Whole electrons as constraints: triplet stannylene (SnH₂) as the Sn–H1 bond stretches, (6e, 6o)

The model geometry, chosen for the triplet, is C2v, with these bond lengths in Å: each Sn–H 1.72. Angle: H1–Sn–H2 119°. From there Sn–H1 is set to r = 1.72, 3.4, 4.3 and 5.5 Å, the pieces moving rigidly. At each point H is the Coulomb Hamiltonian of 6 electrons in the 6 active orbitals of a ³A″ CASSCF/def2-SVP (core potential on Sn) solution, with 9 inner orbitals (6 a′, 3 a″) kept full. This finite model is defined by its integrals in double precision, and its lower bounds say nothing about the continuum.

The active orbitals are rotated to diagonalize their Löwdin population on one side of the bond, A (Sn and H2), assigned to A if that exceeds ½, and made natural within each side. At 5.5 Å, A has orbitals 1, 2, 3, 4 and 5 of these (Cs labels):
1 (a′): σ(Sn–H2); H2 1s 45%, Sn 5s 39%
2 (a′): on Sn; Sn 5s 52%, Sn 5p 35%
3 (a″): Sn 5pπ
4 (a′): Sn 5p
5 (a′): σ*(Sn–H2); Sn 5p 47%, H2 1s 42%
6 (a′): H1 1s

E(r) is H's lowest triplet eigenvalue, in millihartree (mEh) from −214.479 hartree, and the stretching energy is E(5.5 Å) − E(1.72 Å). Do the density-matrix lower bounds share out fractions of an electron, and what does it buy to forbid that?

Energy bounds are rounded outwards (lower ones down, upper ones up). The gaps and percentages that follow come from the printed numbers, and are rounded up where marked ≤.

⟨H⟩ is linear in the one- and two-electron density matrices (the moments), so its minimum under conditions that every state obeys is a lower bound, here certified in interval arithmetic. The minimizing moments are called the optimum. With annihilators a, occupations n = a†a and their total N, ⟨B†B⟩ ≥ 0 for any linear combination B of monomials aa (D), a†a† (Q) or a†a (G). For aaa (T1) or a†aa (T2), the three-electron terms cancel in ⟨B†B + BB†⟩ ≥ 0. With S_z = S = 1, the sum rules are ⟨X(N↑ − 4)⟩ = ⟨X(N↓ − 2)⟩ = ⟨XS₊⟩ = 0 for X = 1 or a†a.

A count K, meaning a sum of occupations with integer coefficients, has integer eigenvalues, so ⟨(K − j)(K − j − 1)⟩ ≥ 0 for every whole j. This cut is linear in the moments. It says that if ⟨K⟩ has the fractional part f, then K's variance is at least f(1 − f), where G only asks for 0.

Full CI gives a numerically exact trial state Ψ, and a stretching energy of 55.638 mEh. Each lower bound below is followed by its gap to the trial energy, as a share of that. N_A counts the active electrons on A, and is listed by its mean and variance (rounded and uncertified).
r | E ≤ | N_A in Ψ | E ≥ by DQG | its N_A | E ≥ by DQG+T1+T2 | its N_A
1.72 Å | 0.418 | 4.997, 0.377 | −1.195 (2.9%) | 4.997, 0.375 | 0.414 (0.0072%) | 4.997, 0.377
3.4 Å | 56.520 | 5.002, 0.011 | 55.331 (2.1%) | 5.002, 0.012 | 56.518 (≤ 0.0036%) | 5.002, 0.011
4.3 Å | 56.088 | 5.000, 0.001 | 54.970 (2.0%) | 5.000, 0.001 | 56.086 (≤ 0.0036%) | 5.000, 0.001
5.5 Å | 56.056 | 5.000, 0.000 | 54.949 (2.0%) | 5.000, 0.000 | 56.055 (≤ 0.0018%) | 5.000, 0.000
At 5.5 Å neither optimum clearly breaks the cut for N_A, but other counts can still be too sharp.

At 5.5 Å, Ψ has the leading weights |221001⟩ 0.960, |201201⟩ 0.020, |021021⟩ 0.0061, |111021⟩ 0.0052 (digits are occupations), and the mean occupations 1.98, 1.94, 1.00, 0.05, 0.03, 1.00. The DQG optimum has 1.97, 1.94, 1.00, 0.05, 0.03, 1.00. A search over coefficients 0 and ±1 now adds, one at a time, cuts that are violated by over 0.001 (n with no arrow counts both spins). Each line describes the optimum under the cuts above it, only the first few are shown, and a sum marked ≈ was taken before rounding. From DQG, each line's cut is the best of up to six tried.

From DQG, where E ≥ 54.949:
K = n₁↑ + n₂↑ + n₄ + n₅↓ − n₃ has the mean 1.0282 and the variance 0.0261, below 0.0282×0.9718 = 0.0274 (in Ψ, 1.0243 and 0.0244). Imposing ⟨(K − 1)(K − 2)⟩ ≥ 0 gives E ≥ 54.955, with 0.5% of the gap closed.

The lower bounds after a few rounds of such cuts, with the share of each gap that the cut for N_A alone closes, and that all of them close (– if the search found none violated by over 0.001 at the start, or there was no gap):
r | DQG and cuts | N_A alone | all cuts | DQG+T1+T2 and cuts | N_A alone | all cuts
1.72 Å | −1.195 (2.9%) | – | – | 0.414 (0.0072%) | – | –
3.4 Å | 55.331 (2.1%) | – | – | 56.518 (≤ 0.0036%) | – | –
4.3 Å | 54.975 (2.0%) | – | 0.4% | 56.086 (≤ 0.0036%) | – | –
5.5 Å | 54.955 (2.0%) | – | 0.5% | 56.055 (≤ 0.0018%) | – | –

At 5.5 Å, DQG with cuts (1.2 s, the whole search included) is still looser than DQG+T1+T2 without (4.2 s). In this orbital space the stretching energy is at least 54.949 − 0.418 = 54.531 mEh by DQG, and at least 56.055 − 0.418 = 55.637 by DQG+T1+T2.